Band bottom of a rhombohedral array of quantum dots with space group R3

A particle in the infinite continuum has H = −∇²/(4π²) + V. The cell is spanned by two unit vectors 120° apart and a perpendicular one of length 2, with extra translations (2/3, 1/3, 1/3) and (1/3, 2/3, 2/3). With centres in fractional coordinates, V = −12 in a ball of radius 0.09 centred at (0, 0, 1/3); V = −6 in balls of radius 0.19 centred at (0, 2/3, 0.15), (0, 2/3, 29/60) and (0, 2/3, 49/60); and V = 0 elsewhere. Bound its least energy E₀.

Bounds are rounded outwards (lower ones down, upper ones up), and each term in a sum's upper bound is rounded up. Percentage widths come from the printed numbers.

The balls fill f = 3×(4π/3)×0.09³/(2×√3/2) ≈ 0.005289 and 9×(4π/3)×0.19³/(2×√3/2) ≈ 0.14929 of the cell. So ⟨V⟩ ≈ −0.9592, its variance is σ² ≈ 5.216, and −12 ≤ E₀ ≤ −0.95. Wave vectors are listed in the reciprocal basis, so exp(2πi G·r) is periodic for integers G = (h, j, l) with j + l − h divisible by 3, and |G|² = (4/3)[h² + hj + j² + 0.1875l²]. The ground state is periodic, and every wave but the constant has kinetic energy t = |G|² ≥ 19/12. Temple's bound fails, since 19/12 − 12 doesn't exceed ⟨V⟩. Capping all those t at 19/12 lowers H to 19/12 + V minus 19/12 times the projector on the constant. So E is a lower bound if 19/12 + V − E is positive, with harmonic mean at least 19/12. At E = −10.43 that mean is 1/(0.005289/(19/12 − 1.57) + 0.14929/(19/12 + 4.43) + 0.845421/(19/12 + 10.43)) ≈ 2.033.

The Fourier coefficients are V(G) = Σ V f F S, where F = 3(sin x − x cos x)/x³ at x = 2π|G| × radius, and S is the mean of exp(−2πi G·r) over the centres. Let w sum |V(G)|² over a set of equivalent G, so that by Parseval the w total σ². Off the constant, H ≥ t − 12, so by the Schur complement any E below −125/12 with Σ w/(t − 12 − E) ≤ ⟨V⟩ − E is a lower bound. Try E = −10.42, with F and w calculated from unrounded values:

G | count | t | x | F | S | w | w/(t − 1.58) ≤
(1, 0, 1) | 6 | 19/12 | 0.71, 1.50 | 0.950, 0.792 | −0.5 − 0.866i, 0 | 0.021826 | 6.548
(0, 0, 3) | 2 | 2.25 | 0.85, 1.79 | 0.930, 0.714 | 1, −0.951 − 0.309i | 0.68136 | 1.017
(0, 1, 2) | 6 | 7/3 | 0.86, 1.82 | 0.927, 0.705 | −0.5 + 0.866i, 0 | 0.0208 | 0.028
(1, 1, 0) | 6 | 4 | 1.13, 2.39 | 0.878, 0.535 | 1, −0.5 + 0.866i | 1.234 | 0.510
(1, 0, 4) | 6 | 16/3 | 1.31, 2.76 | 0.840, 0.420 | −0.5 − 0.866i, 0 | 0.0170 | 0.005
(0, 2, 1) | 6 | 67/12 | 1.34, 2.82 | 0.832, 0.400 | −0.5 − 0.866i, 0 | 0.0167 | 0.005
(2, −1, 3) | 6 | 6.25 | 1.41, 2.98 | 0.814, 0.350 | 1, 0.208 + 0.978i | 0.6472 | 0.139
(1, 1, 3) | 6 | 6.25 | 1.41, 2.98 | 0.814, 0.350 | 1, 0.743 − 0.669i | 0.7513 | 0.161

The remaining 1.83, or 35% of σ², has t ≥ 19/3 and adds at most 0.385. The total, 8.798, is under ⟨V⟩ − E ≥ 9.460, so E₀ ≥ −10.42, which beats −10.43.

Now keep all waves below t = Λ, and write [g] for a function's matrix in them. Schur's bound subtracts ([V²] − [V]²)/(Λ − 12 − E) from [V]. Capping the kinetic energy at Λ replaces [V] by [1/(Λ + V − E)]⁻¹ − Λ + E, since a positive g is at least [1/g]⁻¹. Either way, E is a lower bound if t plus that matrix has no eigenvalue below E.

waves | Λ | Ritz (upper) | Schur | capped | width/(⟨V⟩ − E₀) | time
1 | 19/12 | −0.95 | −10.94 | −10.43 | 581% | 6 ms
15 | 4 | −1.25 | −9.14 | −8.19 | 425% | 8 ms
51 | 91/12 | −2.45 | −7.14 | −5.41 | 181% | 20 ms
155 | 16 | −2.55 | −3.58 | −2.72 | 10% | 0.1 s
391 | 30.25 | −2.575 | −2.662 | −2.634 | 3.6% | 0.8 s
999 | 667/12 | −2.591 | −2.617 | −2.613 | 1.3% | 12 s

So −2.613 ≤ E₀ ≤ −2.591. The table's percentages take ⟨V⟩ − E₀ as 1.6318. From 155 waves on, the width falls about as Λ^−1.6. The Ritz state has kinetic energy 1.8, and 0.45% and 72% of its weight in the two sets of balls, which fill 0.53% and 15%.

Second-order perturbation theory has Σw/t ≈ 0.014 + 0.303 + 0.009 + 0.309 + 0.003 + 0.003 + 0.104 + 0.120, plus at most 0.289. Its energy, in [−2.12, −1.82], is provably too high.

At other strengths:

V scaled by | ⟨V⟩ | capped, one wave | E₀ from 391 waves
−1 | 0.96 | 0.19 | [0.463, 0.478]
0.25 | −0.24 | −1.44 | [−0.313, −0.309]
1 | −0.96 | −10.43 | [−2.634, −2.575]
4 | −3.84 | −46.43 | [−32.0, −23.1]